Barta bounds for the 4fφ level of NeF¹⁸⁺ at R = 1.2

An electron in ℝ³ has H = −½Δ − 10/r_A − 9/r_B in atomic units, with A and B fixed 1.2 apart. With ξ = (r_A+r_B)/1.2 and η = (r_B−r_A)/1.2, 4fφ is ρ³e^(3iφ)f(ξ)g(η), in cylindrical ρ and φ, where f has no node and g has no node. We enclose its energy E without any integral.

Bounds are rounded outwards (lower ones down, upper ones up). Gaps come from the printed bounds.

The atomic ψ = ρ³e^(3iφ)exp(−(5/2)r_A) has Hψ/ψ = −25/8 − 9/r_B, which has no floor. With both cusps, ρ³e^(3iφ)exp(−(5/2)r_A − (9/4)r_B) has Hψ/ψ = −181/32 − (45/8)cos θ, where AB subtends θ at the electron, so −361/32 ≤ E ≤ −1/32.

For E = −(25/18)p², 2r_Ar_B(H−E) acts on fg as the sum of
X = −(ξ²−1)∂² − 8ξ∂ + p²(ξ²−1) − 22.8ξ and Y = −(1−η²)∂² + 8η∂ + p²(1−η²) − 1.2η.
X's lowest eigenvalue α and Y's lowest β grow with p and cancel at 4fφ, so α + β ≥ 0 at some p proves E ≥ −(25/18)p². By Barta's inequality they lie within the ranges of Xf/f and Yg/g for positive trial functions.

From below, take p = 2.515, t = (ξ−1)/(ξ+1) in [0,1), and f = (ξ+1)^(0.54) e^(−2.515ξ)h(t). Then Xf/f has the term (5.03×4.54 − 22.8)ξ ≥ 0.0362, and the rest is −4.8762 − 1.9116t − [t(1−t)²h″ + (4 − 10.98t − 3.08t²)h′]/h. Put h = exp(∫v dt) with v = 0.14. That makes the rest
−5.4362 − 0.394t + 0.4704t² − 0.0196t³,
whose turning and end values are −5.4362 at t = 0, −5.5202 at 0.43 and −5.3794 at 1. Adding the ξ term's 0.0362, α ≥ −5.485.
Put g = exp(∫v dη) with v = 0.18 + 0.75η. Then Yg/g = 6.3252 − 1.2η − 6.3252η² − (1−η²)(0.7824 + 0.27η + 0.5625η²) + 8η(0.18 + 0.75η)
= 5.5428 − 0.03η − 0.1053η² + 0.27η³ + 0.5625η⁴,
whose turning and end values are 5.7600 at η = −1, 5.5329 at −0.49, 5.5446 at −0.11, 5.5352 at 0.24 and 6.2400 at 1. So β ≥ 5.532, α + β ≥ 0.047, and E ≥ −(25/18)(2.515)² ≥ −8.786. Here and below, coefficients are shown rounded, but each step and value uses the exact ones.

From above, take p = 2.5, and f = (ξ+1)^(0.56) e^(−2.5ξ)h(t). Then Xf/f has the term (5×4.56 − 22.8)ξ = 0, and the rest is −5.04 − 1.9936t − [t(1−t)²h″ + (4 − 10.88t − 3.12t²)h′]/h. Put h = exp(∫v dt) with v = 0.14. That makes the rest
−5.6 − 0.49t + 0.476t² − 0.0196t³,
whose turning and end values are −5.6000 at t = 0, −5.7289 at 0.53 and −5.6336 at 1. So α ≤ −5.600.
Put g = exp(∫v dη) with v = 0.16 + 0.68η. Then Yg/g = 6.25 − 1.2η − 6.25η² − (1−η²)(0.7056 + 0.2176η + 0.4624η²) + 8η(0.16 + 0.68η)
= 5.5444 − 0.1376η − 0.5668η² + 0.2176η³ + 0.4624η⁴,
whose turning and end values are 5.3600 at η = −1, 5.3530 at −0.93, 5.5525 at −0.12, 5.3559 at 0.69 and 5.5200 at 1. So β ≤ 5.553, α + β ≤ −0.047, and E ≤ −(25/18)(2.5)² ≤ −8.680.

At p = 2.515, α's floor −5.485 becomes −6.76 without the coefficient 0.14. At p = 2.515, β's floor 5.532 becomes 4.74 without the coefficient 0.18 and −0.24 without the coefficient 0.75. Without (ξ+1)^(0.54), Xf/f would fall like −2.68ξ and give no bound.

Tuning p and the polynomials in the two exponents, of the listed degrees in t and η, gives these bounds on E. It starts from a fit to the finite-difference results below. The slack is how far the floors lie under α and β at the true p.
degrees | lower | upper | gap/(−E) | slack under α, β | time
0, 0 | −12.1 | −8.2 | 45% | 1, 7 | 2 ms
0, 1 | −11.3 | −8.2 | 35% | 1, 6 | 20 ms
1, 2 | −8.756 | −8.699 | 0.65% | 0.005, 0.02 | 50 ms
1, 3 | −8.754 | −8.706 | 0.55% | 0.005, 0.01 | 50 ms
2, 4 | −8.7493 | −8.7482 | 0.013% | 0.0006, 0.002 | 50 ms
3, 6 | −8.748585 | −8.748545 | 0.00046% | 4×10⁻⁶, 3×10⁻⁵ | 0.1 s
4, 8 | −8.7485753 | −8.7485740 | 1.5×10⁻⁵% | <10⁻⁶, 2×10⁻⁶ | 0.1 s

Finite differences, uncertified, give E ≈ −8.74857 and α = −β ≈ −5.530. At degree 2, the best Yg/g touches its floor at −0.52 (weight 0.28) and 0.28 (weight 0.72), the weights being the Lagrange multipliers of the search for the highest floor. As a distribution these have ⟨η⟩ = 0.06 and ⟨η²⟩ = 0.13, against the true 0.04 and 0.13.